Quantum Max Cut on a graph with 7 vertices and 14 edges

On 7 qubits, hᵢⱼ = (1 − SWAPᵢⱼ)/2 projects on a singlet. Bound the top eigenvalue λ of Σ hᵢⱼ over the 14 edges 1–2, 1–4, 1–6, 2–3, 2–6, 2–7, 3–4, 3–7, 4–5, 4–6, 4–7, 5–6, 5–7, 6–7.

Bounds are rounded outwards (lower ones down, upper ones up). Percentages come from the printed bounds, and the share of λ that the matching achieves is rounded down.

Any state's score bounds λ from below. A maximum cut, {1,3,6,7} | {2,4,5}, misses 1–6, 3–7, 4–5, 6–7, and scores 10/2 as a product state. Singlets on the matching 1–2, 3–7, 4–5 leave 1/4 on the other edges, and score 3 + 11/4 = 5.75.

From above, a star of d edges has Σh ≤ (d+1)/2, so the positive parts of 2⟨h⟩ − 1 form a fractional matching. Its dual, yᵢ + yⱼ ≥ 1 with y = 1/2 on every vertex, gives λ ≤ (14 + 3.5)/2 = 8.75.

Squares of Hermitian operators are nonnegative, and expand by h² = h and {hᵢⱼ, hᵢₖ} = (hᵢⱼ + hᵢₖ − hⱼₖ)/2. Images are under (1 3)(6 7).
  (5 − 2(h₁₂ + h₂₃ + h₂₆ + h₂₇))² = 25 − 10(h₁₂ + h₂₃ + h₂₆ + h₂₇) − 2(h₁₃ + h₁₆ + h₁₇ + h₃₆ + h₃₇ + h₆₇), weight 3
  (5 − 2(h₁₄ + h₃₄ + h₄₅ + h₄₆ + h₄₇))² = 25 − 8(h₁₄ + h₃₄ + h₄₅ + h₄₆ + h₄₇) − 2(h₁₃ + h₁₅ + h₁₆ + h₁₇ + h₃₅ + h₃₆ + h₃₇ + h₅₆ + h₅₇ + h₆₇), weight 12
  (3 − 2(h₁₂ + h₁₆ + h₂₆))² = 9 − 6(h₁₂ + h₁₆ + h₂₆), weight 11, 2 images
  (3 − 2(h₅₆ + h₅₇ + h₆₇))² = 9 − 6(h₅₆ + h₅₇ + h₆₇), weight 12
The weighted sum is ≥ 0, with constant 3×25 + 12×25 + 2×11×9 + 12×9 = 681. Dropping non-edges, each coefficient of −h should reach 96:
  1–2, 2–3: 3×10 + 11×6 = 96
  1–4, 3–4: 12×8 = 96
  1–6, 3–7: 3×2 + 12×2 + 11×6 = 96
  2–6, 2–7: 3×10 + 11×6 = 96
  4–5: 12×8 = 96
  4–6, 4–7: 12×8 = 96
  5–6, 5–7: 12×2 + 12×6 = 96
  6–7: 3×2 + 12×2 + 12×6 = 102
So λ ≤ 681/96 < 7.0938.

Diagonalization certifies 6.62019 ≤ λ ≤ 6.62020. Measured from the lower end, the stars are 32% off and these squares 7.2%. At level k of a hierarchy, a semidefinite program finds the best sum of squares of degree-k polynomials in Paulis or swaps:
  Pauli level 1 (13 moments): λ ≤ 8.4388, 27% off
  swap level 1 (70 moments): λ ≤ 6.7604, 2.1% off
  Pauli level 2 (70 moments): λ ≤ 6.7108, 1.4% off
  swap level 2 (127 moments, 0.7 s): λ ≤ 6.62020, <0.001% off

Uncertified ⟨h⟩ at swap level 1 (in brackets, the top eigenstate), for one edge of each symmetry class: 0.59 (0.69) on 1–2, 0.65 (0.61) on 1–4, 0.43 (0.40) on 1–6, 0.46 (0.30) on 2–6, 0.37 (0.63) on 4–5, 0.34 (0.30) on 4–6, 0.58 (0.24) on 5–6, 0.33 (0.89) on 6–7. The relaxation puts 7.726 on the 21 pairs within {1…7}, where a total spin ≥ 1/2 allows (7 − 1)(7 + 3)/8 = 7.5. That constraint alone gives 6.6929, closing 48% of the gap.

Total spin 7/2 scores 0. For each lower total spin S, the top eigenvalue, and its bound from swap level 1 with ⟨hS²⟩ = S(S+1)⟨h⟩ imposed:
  S = 5/2, irrep [6,1], dimension 7 − 1 = 6: x/2 ≈ 3.309, where x² − 11x + 29 = 0; bound 3.310
  S = 3/2, irrep [5,2], dimension 21 − 7 = 14: 5.582; bound 5.587
  S = 1/2, irrep [4,3], dimension 35 − 21 = 14: 6.620; bound 6.662
Only S = 1/2 has a bound reaching λ.

By the printed squares alone, the matching achieves 5.75/7.0938 ≥ 81.0% of λ.